Three Coulomb attractions of strengths 1, 2 and 3 between masses 1, 2 and 3

In the 3D continuum (ħ = 1), three particles with masses 1, 2 and 3 have
H = p₁²/2 + p₂²/4 + p₃²/6 − 1/r₁₂ − 2/r₁₃ − 3/r₂₃.
E is the bottom of the spectrum at zero total momentum.

Final and intermediate bounds are rounded outwards (lower ones down, upper ones up), with their coefficients rounded in the safe direction and the minima after the result to the nearest. Gaps come from the printed bounds.

1. Pairs. If the momentum k is conjugate to a separation r, then ak² − g/r is a hydrogen atom, so at least −g²/(4a). A sum of such terms is at least the sum of their minima. If each particle splits its kinetic energy equally among its pairs, they get a = 3/8, 1/3, 5/24, and E ≥ −(1/(3/8) + 4/(1/3) + 9/(5/24))/4 = −217/15 ≥ −14.467.

2. Pairs at zero total momentum. Each of these momenta is conjugate to its pair's separation, and is squared using p₁ + p₂ + p₃ = 0:
k₁₂ = 0.8p₁ − p₂/5, k₁₂² = 0.8p₁² + p₂²/5 − 0.16p₃²
k₁₃ = 0.9p₁ − p₃/10, k₁₃² = 0.9p₁² − 0.09p₂² + p₃²/10
k₂₃ = 0.6p₂ − 0.4p₃, k₂₃² = −0.24p₁² + 0.6p₂² + 0.4p₃²
The kinetic energy is at least 0.243k₁₂² + 0.446k₁₃² + 0.402k₂₃², term by term:
p₁²: 0.8·0.243 + 0.9·0.446 − 0.24·0.402 ≤ 1/2
p₂²: 0.2·0.243 − 0.09·0.446 + 0.6·0.402 ≤ 1/4
p₃²: −0.16·0.243 + 0.1·0.446 + 0.4·0.402 ≤ 1/6
So E ≥ −(1/0.243 + 4/0.446 + 9/0.402)/4 ≥ −8.868.

3. Local energy. The positive ψ = exp(−2r₁₂/3 − 3r₁₃/2 − 3.6r₂₃) cancels every 1/r, and by Barta's inequality E is at least the least value of
Hψ/ψ = −1/3 − 3/2 − 5.4 − cos θ₁ − 1.2·cos θ₂ − 1.8·cos θ₃,
where θᵢ is the triangle's angle at i. With unit vectors eᵢ along the opposite sides, taken round the triangle, Σ wᵢ cos θᵢ = w₁w₂w₃(Σ 1/wᵢ² − |Σ eᵢ/wᵢ|²)/2. Dropping the square leaves (1.8·1.2 + 1.8·1/1.2 + 1.2·1/1.8)/2 = 649/300. So E ≥ −9.397.

4. A trial state. Any state's mean energy bounds E from above. Put r₁₂ = x + y, r₁₃ = x + z, r₂₃ = y + z, with volume r₁₂r₁₃r₂₃ dx dy dz. For the weight exp(−αx − βy − γz), let Π = αβγ. In units of 1/Π³, the overlap (the integral of 1) is 2(α + β + γ)(αβ + αγ + βγ) − 4Π, and the integral of 1/r₁₂ is 2α²β² + (α + β + γ)Π. By parts, ψ = e^(−F) has ⟨p²⟩ = ⟨∇²F⟩/2. Take ψ = exp(−r₁₂ − 3r₁₃/2 − 4r₂₃).
ψ² has (α, β, γ) = (5, 10, 11), Π = 550 and overlap 2·26·215 − 4·550 = 8980. 1/r₁₂ gives 2·50² + 14300 = 19300, 1/r₁₃ gives 2·55² + 14300 = 20350 and 1/r₂₃ gives 2·110² + 14300 = 38500.
Then p₁² gives 19300 + (3/2)·20350 = 49825, p₂² gives 19300 + 4·38500 = 173300 and p₃² gives (3/2)·20350 + 4·38500 = 184525. The kinetic energy is (1/2)·49825 + (1/4)·173300 + (1/6)·184525 = 296975/3 and the net attraction is 19300 + 2·20350 + 3·38500 = 175500.
Multiplying the exponents by λ gives ⟨H⟩ ≤ 11.024λ² − 19.543λ. At λ ≈ 0.8864, E ≤ −19.543²/(4·11.024) ≤ −8.661.

Result: −8.868 ≤ E ≤ −8.661. Relative to the trial state's total binding, 8.661, the gaps are 67.0% (equal shares), 2.4% (tuned shares) and 8.5% (local energy). A large basis gives −8.673 (uncertified), 0.195 above the lower bound and 0.012 below the upper.

In the trial state at λ = 0.8864, ⟨p₁²⟩ ≈ 4.3594, ⟨p₂²⟩ ≈ 15.163 and ⟨p₃²⟩ ≈ 16.145. The pair terms of step 2 then average:
12: 0.243·3.9369 − 1.9051 ≈ −0.948, against the minimum −1.029
13: 0.446·4.1733 − 2·2.0087 ≈ −2.156, against the minimum −2.242
23: 0.402·14.510 − 3·3.8003 ≈ −5.568, against the minimum −5.597

Second case. Three particles with masses 1, 2 and 3 have
H = p₁²/2 + p₂²/4 + p₃²/6 − 1/r₁₂ − 3/r₁₃ − 2/r₂₃.

1. Pairs. If each particle splits its kinetic energy equally among its pairs, they get a = 3/8, 1/3, 5/24, and E ≥ −(1/(3/8) + 9/(1/3) + 4/(5/24))/4 = −733/60 ≥ −12.217.

2. Pairs at zero total momentum.
k₁₂ = 0.56p₁ − 0.44p₂, k₁₂² = 0.56p₁² + 0.44p₂² − 0.2464p₃²
k₁₃ = 0.8p₁ − p₃/5, k₁₃² = 0.8p₁² − 0.16p₂² + p₃²/5
k₂₃ = 0.7p₂ − 0.3p₃, k₂₃² = −0.21p₁² + 0.7p₂² + 0.3p₃²
The kinetic energy is at least 0.214k₁₂² + 0.567k₁₃² + 0.352k₂₃², term by term:
p₁²: 0.56·0.214 + 0.8·0.567 − 0.21·0.352 ≤ 1/2
p₂²: 0.44·0.214 − 0.16·0.567 + 0.7·0.352 ≤ 1/4
p₃²: −0.2464·0.214 + 0.2·0.567 + 0.3·0.352 ≤ 1/6
So E ≥ −(1/0.214 + 9/0.567 + 4/0.352)/4 ≥ −7.978.

3. Local energy. The positive ψ = exp(−2r₁₂/3 − 9r₁₃/4 − 2.4r₂₃) cancels every 1/r, and by Barta's inequality E is at least the least value of
Hψ/ψ = −1/3 − 27/8 − 2.4 − (3/2)·cos θ₁ − 0.8·cos θ₂ − 1.8·cos θ₃,
where θᵢ is the triangle's angle at i. With unit vectors eᵢ along the opposite sides, taken round the triangle, Σ wᵢ cos θᵢ = w₁w₂w₃(Σ 1/wᵢ² − |Σ eᵢ/wᵢ|²)/2. Here that vector's length is at least 5/4 − 5/9 − 2/3 ≥ 0, so the cosine terms are largest on a line with particle 2 in the middle, where they give 1.8 + 3/2 − 0.8 = 5/2. So E ≥ −8.609.

4. A trial state. Take ψ = exp(−r₁₂ − 5r₁₃/2 − 3r₂₃).
ψ² has (α, β, γ) = (7, 8, 11), Π = 616 and overlap 2·26·221 − 4·616 = 9028. 1/r₁₂ gives 2·56² + 16016 = 22288, 1/r₁₃ gives 2·77² + 16016 = 27874 and 1/r₂₃ gives 2·88² + 16016 = 31504.
Then p₁² gives 22288 + (5/2)·27874 = 91973, p₂² gives 22288 + 3·31504 = 116800 and p₃² gives (5/2)·27874 + 3·31504 = 164197. The kinetic energy is (1/2)·91973 + (1/4)·116800 + (1/6)·164197 = 307658/3 and the net attraction is 22288 + 3·27874 + 2·31504 = 168918.
Multiplying the exponents by λ gives ⟨H⟩ ≤ 11.360λ² − 18.710λ. At λ ≈ 0.8235, E ≤ −18.710²/(4·11.360) ≤ −7.703.

Result: −7.978 ≤ E ≤ −7.703. Relative to the trial state's total binding, 7.703, the gaps are 58.6% (equal shares), 3.6% (tuned shares) and 11.8% (local energy). A large basis gives −7.713 (uncertified).

In the trial state at λ = 0.8235, ⟨p₁²⟩ ≈ 6.9087, ⟨p₂²⟩ ≈ 8.7736 and ⟨p₃²⟩ ≈ 12.334. The pair terms of step 2 then average:
12: 0.214·4.6902 − 2.0330 ≈ −1.029, against the minimum −1.168
13: 0.567·6.5900 − 3·2.5426 ≈ −3.891, against the minimum −3.968
23: 0.352·8.3909 − 2·2.8737 ≈ −2.794, against the minimum −2.841

Third case. Three particles with masses 1, 2 and 3 have
H = p₁²/2 + p₂²/4 + p₃²/6 − 1/r₁₂ − 4/r₁₃ − 1/r₂₃.

1. Pairs. If each particle splits its kinetic energy equally among its pairs, they get a = 3/8, 1/3, 5/24, and E ≥ −(1/(3/8) + 16/(1/3) + 1/(5/24))/4 = −208/15 ≥ −13.867.

2. Pairs at zero total momentum.
k₁₂ = p₁/4 − 3p₂/4, k₁₂² = p₁²/4 + 3p₂²/4 − 3p₃²/16
k₁₃ = 0.72p₁ − 0.28p₃, k₁₃² = 0.72p₁² − 0.2016p₂² + 0.28p₃²
k₂₃ = 5p₂/6 − p₃/6, k₂₃² = −5p₁²/36 + 5p₂²/6 + p₃²/6
The kinetic energy is at least 0.265k₁₂² + 0.644k₁₃² + 0.216k₂₃², term by term:
p₁²: (1/4)·0.265 + 0.72·0.644 − (5/36)·0.216 ≤ 1/2
p₂²: (3/4)·0.265 − 0.2016·0.644 + (5/6)·0.216 ≤ 1/4
p₃²: −(3/16)·0.265 + 0.28·0.644 + (1/6)·0.216 ≤ 1/6
So E ≥ −(1/0.265 + 16/0.644 + 1/0.216)/4 ≥ −8.312.

3. Local energy. The positive ψ = exp(−2r₁₂/3 − 3r₁₃ − 1.2r₂₃) cancels every 1/r, and by Barta's inequality E is at least the least value of
Hψ/ψ = −1/3 − 6 − 0.6 − 2·cos θ₁ − 0.4·cos θ₂ − 1.2·cos θ₃,
where θᵢ is the triangle's angle at i. With unit vectors eᵢ along the opposite sides, taken round the triangle, Σ wᵢ cos θᵢ = w₁w₂w₃(Σ 1/wᵢ² − |Σ eᵢ/wᵢ|²)/2. Here that vector's length is at least 5/2 − 1/2 − 5/6 ≥ 0, so the cosine terms are largest on a line with particle 2 in the middle, where they give 2 + 1.2 − 0.4 = 2.8. So E ≥ −9.734.

4. A trial state. Take ψ = exp(−r₁₂/2 − 2r₁₃ − r₂₃).
ψ² has (α, β, γ) = (5, 3, 6), Π = 90 and overlap 2·14·63 − 4·90 = 1404. 1/r₁₂ gives 2·15² + 1260 = 1710, 1/r₁₃ gives 2·30² + 1260 = 3060 and 1/r₂₃ gives 2·18² + 1260 = 1908.
Then p₁² gives (1/2)·1710 + 2·3060 = 6975, p₂² gives (1/2)·1710 + 1908 = 2763 and p₃² gives 2·3060 + 1908 = 8028. The kinetic energy is (1/2)·6975 + (1/4)·2763 + (1/6)·8028 = 22065/4 and the net attraction is 1710 + 4·3060 + 1908 = 15858.
Multiplying the exponents by λ gives ⟨H⟩ ≤ 3.9290λ² − 11.294λ. At λ ≈ 1.437, E ≤ −11.294²/(4·3.9290) ≤ −8.116.

Result: −8.312 ≤ E ≤ −8.116. Relative to the trial state's total binding, 8.116, the gaps are 70.9% (equal shares), 2.4% (tuned shares) and 19.9% (local energy). A large basis gives −8.133 (uncertified).

In the trial state at λ = 1.437, ⟨p₁²⟩ ≈ 10.259, ⟨p₂²⟩ ≈ 4.0638 and ⟨p₃²⟩ ≈ 11.807. The pair terms of step 2 then average:
12: 0.265·3.3988 − 1.7502 ≈ −0.850, against the minimum −0.943
13: 0.644·9.8732 − 4·3.1319 ≈ −6.169, against the minimum −6.211
23: 0.216·3.9295 − 1.9528 ≈ −1.104, against the minimum −1.157